Bosons with frustrated hopping on the triangular tube at filling 1/2

Each site of the infinite triangular tube (three legs, joined by a triangle of rungs at every step) holds any number of bosons, n = b†b. A site has 2 leg bonds and 2 rung bonds.
H = Σ_leg K_ij + Σ_rung K_ij + Σ u_i, with K_ij = b_i†b_j + h.c. and u = 20n(n − 1).
Bound e, the lowest energy per site at mean density ⟨n⟩ = 1/2.

Bounds and percentage ranges are rounded outwards (lower ends down, upper ends up). Gaps and other percentages come from the printed numbers.

Anderson's bound writes H as a sum of overlapping cluster Hamiltonians h, each at least its lowest level. Single bonds need no chemical potential here. Each h conserves N = Σ n, so small N can be diagonalized (levels at or near the minimum are rounded down, to certified floors). For the tail of large N, h is bounded by a sum of one-site floors, since ±K_ij ≤ n_i + n_j.
A leg bond has h = K₁₂ + ¼(u₁ + u₂). On |0, 2⟩, |1, 1⟩, |2, 0⟩ it is [10, √2, 0; √2, 0, √2; 0, √2, 10]. For N = 0…2 the lowest levels are 0, −1.0001, −0.385. For whole n the floor is 5n² − 6n ≥ 9n − 10 on each end, so h ≥ 9N − 20, which is at least 7 from N = 3 on.
A rung bond has the same h as a leg bond.
So e ≥ −1.0001 − 1.0001 ≥ −2.001.

For the star of bonds around a site, let h be 0.5u + 0.31n at the centre, plus the mean of 0.25u + 0.13n + K over its 2 leg neighbours, plus the mean of 0.25u + 0.13n + K over its 2 rung neighbours. For N = 0…5 the lowest levels are 0, −0.82, −1.059, −1.0605, −0.822, 0.068. For whole n the floor is 10n² − 11.69n ≥ 5n − 6.69 on the centre, 2.5n² − 2.935n ≥ 5n − 5.87 on each of 2 tips and 2.5n² − 2.935n ≥ 5n − 5.87 on each of 2 tips, so h ≥ 5N − 30.17, which is at least −0.17 from N = 6 on. The stars add up to H with u replaced by u + 0.57n, so e ≥ −0.285 − 1.0605 ≥ −1.346.

Trial states bound e from above. The best Gutzwiller product of one-site states that was found has probabilities P(0), P(1), … ≈ 0.502, 0.497, 0.001, <0.001, … with |⟨b⟩| = 0.54; its phases are optimized over a 6-site cell. From its unrounded amplitudes, on-site energy 0.05925 and hopping −0.86722 give e ≤ −0.807. Products of clusters of 2 sites, holding 1/2 of the leg bonds, give −0.838. Matrix-product states of bond dimension 2, 4, 8 and 12 give −0.809, −0.866, −0.896 and −0.906.

In the table, a cluster's bonds first have equal weights within a class, each with its share of its ends. Then each u, n and bond gets its own weight. The chemical potential is optimized for every entry. Sectors up to the listed N (lower for a row's smaller clusters) are certified one by one. A star's rim is the bonds among its tips. Gaps from the reweighted bounds to −0.906 are relative to T = 0.966, the size of the hopping energy in the matrix-product state.
clusters | sites | N ≤ | states in the largest sector | e ≥ (equal) | e ≥ (reweighted) | gap | seconds
bonds | 2, 2 | 24 | 25 | −2.001 | −2.001 | 113% | 0.2
pairs of adjacent bonds of one class | 3, 3 | 5 | 21 | −1.507 | −1.507 | 62% | 0.1
triangles + leg bonds | 3, 2 | 5 | 21 | −1.350 | −1.342 | 45% | 0.1
4-rings | 4 | 6 | 84 | −1.504 | −1.504 | 62% | 0.05
stars | 5 | 8 | 495 | −1.345 | −1.345 | 45% | 0.5
stars with their rims | 5 | 8 | 495 | −1.093 | −1.027 | 13% | 0.6
sections 2 sites long | 6 | 9 | 2002 | −1.191 | −1.191 | 30% | 3

Once averaged over the lattice's symmetries, a state has the same ⟨n⟩, ⟨u⟩ and ⟨K⟩ throughout each class, and reweighting exploits that. The optimum of the equally weighted stars with their rims has these uncertified averages:
part | averages | its best share of the class's u or K
α: 1 site of degree 4 | ⟨n⟩ = 0.48, ⟨u⟩ = 0.035 | 0.45
β: 2 sites of degree 1 | ⟨n⟩ = 0.53, ⟨u⟩ = 0.084 | 0.30
γ: 2 sites of degree 2 | ⟨n⟩ = 0.50, ⟨u⟩ = 0.037 | 0.25
2 leg bonds α–β | ⟨K⟩ = −0.78 | 1.00
2 rung bonds α–γ | ⟨K⟩ = −0.04 | 0.74
1 rung bond γ–γ | ⟨K⟩ = −1.00 | 0.26
After reweighting, ⟨u⟩ = 0.062 on sites, ⟨K⟩ = −0.76 on leg bonds and ⟨K⟩ = −0.33 on rung bonds. Leaving the weights of n, of u or of the bonds unoptimized gives −1.037, −1.029 or −1.090. With all weights free, also making equivalent sites agree on every P(n) up to n = 4 adds nothing visible. At the reweighted optimum (−1.027) the 5-site cluster has N = 2 and 3 with weights 0.50 and 0.50, and P(n) ≈ 0.502, 0.497, 0.001, <0.001, … on a site of degree 4, against 0.502, 0.497, 0.001, <0.001, … in the matrix-product state. Thus −1.027 ≤ e ≤ −0.906, and the Gutzwiller bound is too high by 10% to 23% of T.

With the hopping scaled by s, using reweighted stars with their rims:
s | e ≥ | Gutzwiller e ≤ | its largest |⟨b⟩|
1/4 | −0.244 | −0.191 | 0.51
1/2 | −0.497 | −0.389 | 0.52
3/4 | −0.758 | −0.594 | 0.53
5/4 | −1.302 | −1.028 | 0.55
3/2 | −1.584 | −1.256 | 0.56
2 | −2.165 | −1.734 | 0.57
As e is concave in s, the true hopping energy at s = 1 is at least (−2.165 + 0.906)/1 = −1.259 and at most (−0.906 + 0.244)/0.75 < −0.882.